Sturmian bounds for H₆⁵⁺ as a piece of the body-centred cubic lattice

Nuclei 1–6, each of charge 1, are fixed at (0,0,0), (0,2,0), (1,1,1), (1,3,1), (2,2,0) and (3,3,1), in units of 3/√3. An electron in ℝ³, at distances r₁, …, r₆ from them, has H = −½Δ − 1/r₁ − … − 1/r₆ in atomic units. We enclose its ground energy E.

Bounds are rounded outwards (lower ones down, upper ones up), and the ratios Mv/v up for E's lower bound and down for its upper one. Gaps and percentages of −E come from the printed bounds.

The point group C₂ makes the sites within {1,6}, {2,4} and {3,5} equivalent. The table gives the distances Rᵢⱼ, the potential of the other charges Zⱼ, and ⟨H⟩ (rounded up) in each nucleus's own 1s orbital. Distances, overlaps and matrices are shown rounded, but used unrounded.
site | to 1 | to 2 | to 3 | to 4 | to 5 | to 6 | Σ Zⱼ/Rᵢⱼ | 1s energy
1 | 0 | 3.46 | 3 | 5.74 | 4.90 | 7.55 | 1.13 | −1.62
2 | 3.46 | 0 | 3 | 3 | 3.46 | 5.74 | 1.42 | −1.90
3 | 3 | 3 | 0 | 3.46 | 3 | 4.90 | 1.49 | −1.98
Site 3 gives E ≤ −1.98, and merging all 6 units of charge gives E ≥ −18.

In the inner product of −½Δ + k²/2, k/rᵢ = Σₙ Pᵢₙ/n, where Pᵢₙ projects on the n² Sturmians of shell n about site i (hydrogen orbitals, all with exponent k). So H ≥ −k²/2 exactly when K = Σ ZᵢPᵢₙ/n is at most k (Birman–Schwinger). Past shell N, replacing 1/n by 1/(N+1) raises K and gives a lower bound on E, while replacing it by 0 gives an upper bound. As Σₙ Pᵢₙ = 1, either leaves a finite matrix.

For N = 1, K ≤ 3 + ½Σ ZᵢPᵢ₁, and that sum's nonzero eigenvalues are those of Mᵢⱼ = S(Rᵢⱼ)Zⱼ, with the overlap S(R) = (1+kR)e^(−kR). For a positive v, the top one lies between the least and greatest (Mv)ᵢ/vᵢ (Collatz–Wielandt). At k = 3.55, S(3) = 0.00028 and the rest are under 0.0005. With v = 1 the greatest ratio is 1.001. So K ≤ 3 + 1.001/2 ≤ 3.55, and E ≥ −6.30125.
For the upper bound, K ≥ Σ ZᵢPᵢ₁. At k = 1.3, S(3) = 0.099, S(3.46) = 0.061, S(4.90) = 0.013, S(5.74) = 0.0048 and S(7.55) = 0.00059. Here are M, with its columns summed over equivalent sites, and a v:
M | 1,6 | 2,4 | 3,5 | v | Mv/v
1 | 1.001 | 0.066 | 0.112 | 5 | 1.307
2 | 0.066 | 1.099 | 0.160 | 8 | 1.320
3 | 0.112 | 0.160 | 1.099 | 9 | 1.303
So K reaches 1.303 ≥ 1.3, and E ≤ −0.845.

More shells, with k tuned, give these bounds in interval arithmetic. Only functions invariant under C₂ are needed, as the ground state is positive.
N | functions | tail 6/(N+1) | lower | upper | gap/(−E) | time
1 | 3 | 3 | −6.13 | −0.85 | 241% | 20 ms
2 | 15 | 2 | −3.58 | −1.21 | 108% | 20 ms
3 | 42 | 3/2 | −2.63 | −1.61 | 47% | 30 ms
4 | 90 | 6/5 | −2.34 | −1.89 | 21% | 40 ms
6 | 273 | 6/7 | −2.223 | −2.131 | 4.2% | 0.1 s
8 | 612 | 2/3 | −2.205 | −2.176 | 1.3% | 0.6 s
12 | 1950 | 6/13 | −2.1977 | −2.1895 | 0.37% | 10 s
From N = 8 to 12 the gap falls like N^−3.1. The upper bound passes site 3's −1.98 by N = 6. An uncertified Ritz calculation in 294 Gaussians gives −2.1946.

A cut only misprices the weight beyond it. Here, uncertified, are the N = 12 trial state's weights ⟨Pᵢₙ⟩ in percent, the Gaussians' ⟨1/rᵢ⟩ = −∂E/∂Zᵢ, and the same derivative of the N = 2 lower bound.
site | n=1 | 2 | 3 | 4 | 5 | 6 | 7 | n>7 | ⟨1/rᵢ⟩ | at N=2
1 | 0.6 | 2.5 | 9.4 | 21.8 | 27.5 | 19.0 | 9.1 | 10.1 | 0.266 | 0.973
2 | 10.9 | 17.2 | 26.6 | 26.7 | 11.7 | 2.5 | 1.6 | 2.8 | 0.478 | 1.22
3 | 18.0 | 21.9 | 25.7 | 21.6 | 8.0 | 1.5 | 1.2 | 2.1 | 0.563 | 1.31
So ⟨−½Δ⟩ ≈ −2.195 + 2×0.266 + 2×0.478 + 2×0.563 ≈ 0.42. Cutting only some sites from 8 shells to 2 drops the lower bound from −2.205 to −2.613 for {1,6} (19% of −E), −2.443 for {2,4} (11%) and −2.388 for {3,5} (8.4%).

Changing the charge of {2,4}, at N = 8:
charge | E
0.25 | [−1.634, −1.606]
0.5 | [−1.805, −1.777]
0.75 | [−1.990, −1.963]
1 | [−2.205, −2.176]
1.25 | [−2.496, −2.436]
1.5 | [−2.90, −2.75]
E is concave in it, with slope −2⟨1/r₂⟩. So the chords from 1 to 0.75 and 1.25 prove 0.37 ≤ ⟨1/r₂⟩ ≤ 0.640.